Three charges in a plane: a lower bound from the local energy, built term by term

Particles 1, 2 and 3 move in the xy plane with masses 1, 0.25 and 1 and charges −1, −3 and 4, and their centre of mass is at rest. The distances of 1 and 2 from 3 are a and b, and from each other u. Throughout, ∇² stands for Σ∇ᵢ²/mᵢ and ∇f·∇g for Σ∇ᵢf·∇ᵢg/mᵢ, summed over the moving particles. E is the ground-state energy. In units with ħ = 1, in which the Coulomb energy of unit charges at unit distance is 1,
  H = −∇²/2 + V, with V = −4/a − 12/b + 3/u.
A large variational calculation gives E ≈ −60.608 (computed), and the continuum starts at −57.6. The task is to prove a lower bound without a basis set.

The configurations are |a − b| ≤ u ≤ a + b. The cosines of the triangle's angles at 1, 2 and 3 are c₁ = (a² + u² − b²)/(2au), c₂ = (b² + u² − a²)/(2bu) and c = (a² + b² − u²)/(2ab). The lowest state is unique and has no nodes, so it is a function of a, b and u. With Δ = ∇²,
  |∇a|² = 2, |∇b|² = 5, |∇u|² = 5, ∇a·∇b = c, ∇a·∇u = c₁, ∇b·∇u = 4c₂, Δa = 2/a, Δb = 5/b, Δu = 5/u.

The local energy of φ = exp(−S) is
  W = Hφ/φ = V + ΔS/2 − |∇S|²/2.
For any state ψ of this form, integration by parts gives ⟨ψ|H − W|ψ⟩ = ∫|∇ψ − ψ∇φ/φ|²/2 ≥ 0, so E ≥ inf W (Barta's inequality). Here S must be finite inside the region. It may have cusps, but no kink across a surface, which would add a delta function to W. W is concave in the coefficients of S, so optimizing them is a convex problem with one constraint for each configuration, and only a few constraints are active. Adding a multiple of f to S changes W at the rate Δf/2 − ∇S·∇f. It can raise the best bound by at most its coefficient times the sum of these rates, weighted by the active constraints' Lagrange multipliers. Limits are for ε → 0⁺. Where W diverges, the constraint is that its leading coefficient is not negative, and the rates are those of that coefficient. The rates use the printed coefficients. Multipliers and optimized values are only computed. The multipliers add up to 1, apart from those where W diverges, and negligible ones are left out. “Proved” means that W ≥ the bound, with its denominators cleared, was verified rigorously for all configurations by Bernstein subdivision. Proved bounds are rounded down, and the gaps and their percentages come from the bounds and E as printed.

Start with S = αa + βb + γu, for which
  W = (α − 4)/a + (5β − 24)/(2b) + (5γ + 6)/(2u) − α² − 5β²/2 − 5γ²/2 − αβc − αγc₁ − 4βγc₂.
With γ = 0, β = 4.8 and α = 4, E ≥ −93 is proved, which leaves a gap of 32 to the computed E.
At the optimum, the active constraints are:
  (1) a = 0.2, b = 1/ε + 0.2, u = 1/ε (particle 2 far away, in line on the same side of 3): W → −α² − αβ + αγ − 5β²/2 − 4βγ − 5γ²/2 + 5α − 20, multiplier 0.5
  (2) a = 1/ε + 0.2, b = 0.2, u = 1/ε (particle 1 far away, in line on the same side of 3): W → −α² − αβ − αγ − 5β²/2 + 4βγ − 5γ²/2 + 25β/2 − 60, multiplier 0.5
  (3) a = ε, b = 0.2 + ε, u = 0.2 (particle 1 at 3, in line on the same side of 3): εW → α − 4, multiplier 10
  (4) a = 0.2 + ε, b = ε, u = 0.2 (particle 2 at 3, in line on the same side of 3): εW → 5β/2 − 12, multiplier 8.7
Constraint (1) lies on a = ℓ, b = 1/ε + ℓ, u = 1/ε for some ℓ, where
  W → (α − 4)/ℓ − (α + 0.5β − 0.5γ)² − 9(β + γ)²/4.

Each new term comes from a scan of simple ones, with constants sized from the variational wave function. Every candidate in turn is added, with all the coefficients roughly optimized, and one is picked by how much of the gap it closes, with a penalty for a long Δf. The other candidates shown are sampled afterwards, favouring those that gain, but leaving out any that beat it or nearly tie. Pairs of the candidates shown are tried too, though some may be skipped. A pair is kept only if it looks clearly better than those tried that include the term picked and have no tiny coefficient. The search also tries dropping a term that it added earlier, or changing any constant in it. These tries are reported only when they are adopted.

Round 1. About 170 candidates are tried for a term δf, including these:
  f = bu/(a + b + u), Δf = −(4a⁴ − 8a²b² + 8a²bu − 8a²u² − 5ab³ − 5au³ − b⁴ + 2b³u + 2bu³ − u⁴)/(abu(a + b + u)²).
  f = ab/(a + b + u), Δf = (4a⁴ − 8a³b + 5a³u + 2a²u² − 2ab³ − 2abu² + b⁴ + 2b³u + 2b²u² − u⁴)/(abu(a + b + u)²).
  f = a²/(b + u), Δf = 8/(b + u) − 5a²/(b(b + u)²) − 5a²/(u(b + u)²) − 4a(c + c₁)/(b + u)² + 4a²(5 + 4c₂)/(b + u)³.
  f = b²/(0.3 + a + u), Δf = 20/(0.3 + a + u) − 2b²/(a(0.3 + a + u)²) − 5b²/(u(0.3 + a + u)²) − 4b(c + 4c₂)/(0.3 + a + u)² + 2b²(7 + 2c₁)/(0.3 + a + u)³.
  f = b(u − a)/(3 + a + u).
The rates are left out, because not all their weighted sums are reliable.
With all the coefficients optimized again:
  f | best δ | bound
  bu/(a + b + u) | no gain (meaning under about 1% of what is left to gain)
  ab/(a + b + u) | 1.1 | −84
  a²/(b + u) | −0.17 | −90
  b²/(0.3 + a + u) | −1.1 | −80
  b(u − a)/(3 + a + u) | no gain
Keep b²/(0.3 + a + u), so that S = αa + βb + γu + δb²/(0.3 + a + u).
With δ = −1.1, γ = 1, β = 4.8 and α = 4, E ≥ −80.1 is proved, which leaves a gap of 19.
At the optimum, the active constraints are:
  (1) a = 1/ε + 0.2, b = 0.4, u = 1/ε + 0.2 (particle 1 far away, 90° apart as seen from 3): W → −α² − αγ − 5β²/2 − 5γ²/2 + 25β/4 − 30, multiplier 0.53
  (2) a = 1/ε + 0.2, b = 0.2, u = 1/ε (particle 1 far away, in line on the same side of 3): W → −α² − αβ − αγ − 5β²/2 + 4βγ − 5γ²/2 + 25β/2 − 60, multiplier 0.47
  (3) a = ε², b = ε + ε², u = ε (both at 3, in line on the same side of 3): ε²W → α − 4, multiplier 11
  (4) a = 0.2 + ε, b = ε, u = 0.2 (particle 2 at 3, in line on the same side of 3): εW → 5β/2 − 12, multiplier 5.9
Constraint (2) lies on a = 1/ε + ℓ, b = ℓ, u = 1/ε for some ℓ, where
  W → (5β − 24)/(2ℓ) − (α + 0.5β + 0.5γ)² − 9(β − γ)²/4.

Round 2. About 170 candidates are tried for a term ηf, including these:
  f = ln(0.3 + a + u), Δf = 2/(a(0.3 + a + u)) + 5/(u(0.3 + a + u)) − (7 + 2c₁)/(0.3 + a + u)².
  f = ab/(a + b + u).
  f = bu/(1 + b + u), Δf = 5b/(u(1 + b + u)) + 5u/(b(1 + b + u)) + 8c₂/(1 + b + u) − b(15 + 8c₂)/(1 + b + u)² − u(15 + 8c₂)/(1 + b + u)² + 4bu(5 + 4c₂)/(1 + b + u)³.
  f = ln(0.5 + a), Δf = 4/(a(1 + 2a)²).
  f = bu/(0.2 + b + u), Δf = 5b/(u(0.2 + b + u)) + 5u/(b(0.2 + b + u)) + 8c₂/(0.2 + b + u) − b(15 + 8c₂)/(0.2 + b + u)² − u(15 + 8c₂)/(0.2 + b + u)² + 4bu(5 + 4c₂)/(0.2 + b + u)³.
With all the coefficients optimized again:
  f | rates at (1), (2), (3), (4) | weighted sum | best η | bound
  ln(0.3 + a + u) | 0, 0, 3.3, 0 | 36 | 0.34 | −74.4
  ab/(a + b + u) | −8.9, −5.8, 0.5, 1.3 | 5.7 | 1.3 | −75.1
  bu/(1 + b + u) | −18, −12, 0, 0.42 | −13 | no gain
  ln(0.5 + a) | 0, 0, 2, 0 | 22 | 1.2 | −70.8
  bu/(0.2 + b + u) | −18, −12, 0, 1.3 | −7.5 | no gain
Keep ln(0.5 + a), so that S = αa + βb + γu + δb²/(0.3 + a + u) + η ln(0.5 + a).
With η = 1.2, δ = −1.1, γ = 0.6, β = 4.86 and α = 1.7, E ≥ −71 is proved, which leaves a gap of 10.
At the optimum, the active constraints are:
  (1) a = 0.312, b = 0.08, u = 0.302 (75° apart as seen from 3): multiplier 0.71
  (2) a = 0.044, b = 0.29, u = 0.246 (in line on the same side of 3): multiplier 0.29

Round 3. About 170 candidates are tried for a term ζf, including these:
  f = u(a − b)/(0.2 + a + b).
  f = (b − u)²/(0.2 + b + u)², Δf = 10(b − u)/(b(0.2 + b + u)²) − 10(b − u)/(u(0.2 + b + u)²) + 4(5 − 4c₂)/(0.2 + b + u)² − 10(b − u)²/(b(0.2 + b + u)³) − 10(b − u)²/(u(0.2 + b + u)³) + 12(5 + 4c₂)(b − u)²/(0.2 + b + u)⁴.
  f = (a − b)²/(0.5 + u)², Δf = 4(a − b)/(a(0.5 + u)²) − 10(a − b)/(b(0.5 + u)²) + 2(7 − 2c)/(0.5 + u)² − 10(a − b)²/(u(0.5 + u)³) + 8(4c₂ − c₁)(a − b)/(0.5 + u)³ + 30(a − b)²/(0.5 + u)⁴.
  f = ln(1 + a² + b²), Δf = 4(7 + 4a² + b² + u²)/(1 + a² + b²)².
  f = u²/(a + b), Δf = 20/(a + b) − 2u²/(a(a + b)²) − 5u²/(b(a + b)²) − 4u(c₁ + 4c₂)/(a + b)² + 2u²(7 + 2c)/(a + b)³.
With all the coefficients optimized again:
  f | rates at (1), (2) | weighted sum | best ζ | bound
  u(a − b)/(0.2 + a + b) | 0.30, 6.8 | 2.2 | no gain
  (b − u)²/(0.2 + b + u)² | 31, 2.2 | 23 | 0.056 | −70.0
  (a − b)²/(0.5 + u)² | 1.2, −24 | −6.1 | −0.10 | −70.3
  ln(1 + a² + b²) | 4.2, −3.0 | 2.1 | 0.40 | −70.2
  u²/(a + b) | 22, 12 | 19 | 0.28 | −67.5
Keep u²/(a + b), so that S = αa + βb + γu + δb²/(0.3 + a + u) + η ln(0.5 + a) + ζu²/(a + b).
With ζ = 0.27, η = 1.6, δ = −1.2, γ = −0.03, β = 5.08 and α = 1.1, E ≥ −67.8 is proved, which leaves a gap of 7.2.

So far, S = 1.1a + 5.08b − 0.03u − 1.2b²/(0.3 + a + u) + 1.6 ln(0.5 + a) + 0.27u²/(a + b)
gives E ≥ −67.8. The gap is 22% of the first one, and 240% of the binding energy. Optimized, all the terms give −67.5, and leaving out one that was added earlier would give:
  without b²/(0.3 + a + u): −89
  without ln(0.5 + a): −80.1

The search went further. Those steps are left out, as each gained little or was not proved, but they did lead to a better bound. The best one proved is E ≥ −66, which leaves a gap of 5.4, and comes from
  S = 1.4a + 5.01b − 0.4u − 1.3b²/(0.3 + a + u) + 1.4 ln(0.5 + a) + 0.2u²/(a + b) + 0.2 ln(0.2 + b² + u²) − 0.09 ln(0.1 + a² + b²).